Three strictly correlated electrons in a row of two Gaussian dots

On a continuous line, the density ρ is a sum of normalized peaks, with weights 0.9 for exp(−0.5x²) and 2.1 for exp(−(x − 3)²). Pairs at distance d repel with w = 1/d. V is the least mean repulsion of any plan, a joint distribution of the three positions with density ρ.

Bounds on the repulsion are rounded outwards (lower ones down, upper ones up), but the terms of a sum to the nearest. Gaps come from the printed numbers.

Let N(x) be the mean number to the left of x. For falling, convex w, Seidl's plan is optimal (Colombo, De Pascale and Di Marino): draw t uniformly from (0, 1), and put the electrons where N(x) = t, t + 1 and t + 2. It keeps the count in every interval as steady as whole numbers allow. Here the electrons' territories meet at x = 1.90 and 3.04.

To bound its energy, cut t into K equal slices. Since w is convex, a pair's mean repulsion in a slice is at least w at its mean distance (Jensen), and at most the chord of w there, drawn across all distances that the positions' ranges allow (w at the least, if they are unbounded). For K = 5, with the chords from unrounded positions:
t | ranges of the positions | mean positions | repulsion ≥ | ≤
0 to 0.2 | −∞ to −0.76, 1.90 to 2.26, 3.04 to 3.21 | −1.34, 2.10, 3.13 | 0.291 + 0.224 + 0.971 ≥ 1.48 | 1.68
0.2 to 0.4 | −0.76 to −0.14, 2.26 to 2.50, 3.21 to 3.40 | −0.44, 2.39, 3.31 | 0.353 + 0.267 + 1.087 ≥ 1.70 | 1.79
0.4 to 0.6 | −0.14 to 0.43, 2.50 to 2.70, 3.40 to 3.62 | 0.141, 2.603, 3.506 | 0.406 + 0.297 + 1.107 ≥ 1.81 | 1.89
0.6 to 0.8 | 0.43 to 1.16, 2.70 to 2.87, 3.62 to 3.93 | 0.772, 2.787, 3.761 | 0.496 + 0.335 + 1.027 ≥ 1.85 | 1.97
0.8 to 1 | 1.16 to 1.90, 2.87 to 3.04, 3.93 to ∞ | 1.57, 2.96, 4.26 | 0.719 + 0.372 + 0.769 ≥ 1.86 | 2.43

Averaging over the slices, with the last upper bound standing for V in gap/V:
K | V ≥ | V ≤ | gap/V | time
1 | 1.67 | no bound | – | <0.01 s
2 | 1.71 | 3.06 | 77% | 0.01 s
5 | 1.740 | 1.952 | 12% | 0.02 s
20 | 1.7540 | 1.7717 | 1.0% | 0.05 s
100 | 1.75508 | 1.75657 | 0.085% | 0.2 s
500 | 1.755173 | 1.755343 | 0.0097% | 1 s

The dual certificate is the Kantorovich potential u, whose slope at x is the leftward force from the other electrons when one is at x. With u(−∞) = 0, uncertified and from unrounded positions:
x | ρ | N(x) | the others | u′ | u
−2 | 0.049 | 0.020 | 1.9, 3.1 | 0.10 | 0.45
−1.5 | 0.12 | 0.060 | 2.0, 3.1 | 0.13 | 0.51
−1 | 0.22 | 0.143 | 2.2, 3.2 | 0.16 | 0.58
−0.5 | 0.32 | 0.278 | 2.4, 3.3 | 0.19 | 0.67
0 | 0.36 | 0.450 | 2.6, 3.5 | 0.24 | 0.78
0.5 | 0.32 | 0.623 | 2.7, 3.6 | 0.30 | 0.91
1 | 0.24 | 0.762 | 2.8, 3.9 | 0.42 | 1.09
1.5 | 0.24 | 0.875 | 2.9, 4.1 | 0.63 | 1.34
2 | 0.48 | 1.045 | −1.6, 3.1 | 0.78 | 1.72
2.5 | 0.94 | 1.398 | −0.1, 3.4 | 1.10 | 2.20
3 | 1.2 | 1.949 | 1.8, 4.4 | −0.14 | 2.59
3.5 | 0.92 | 2.496 | 0.1, 2.6 | −1.32 | 2.04
4 | 0.44 | 2.835 | 1.3, 2.9 | −0.97 | 1.45
4.5 | 0.12 | 2.964 | 1.8, 3.0 | −0.59 | 1.07

Moving the peaks, with their shapes fixed (K = 200):
centres | V ≥ | V ≤
0, 1.5 | 2.40714 | 2.40787
0, 2.25 | 2.01127 | 2.01191
0, 4.5 | 1.50867 | 1.50920
0, 6 | 1.39815 | 1.39874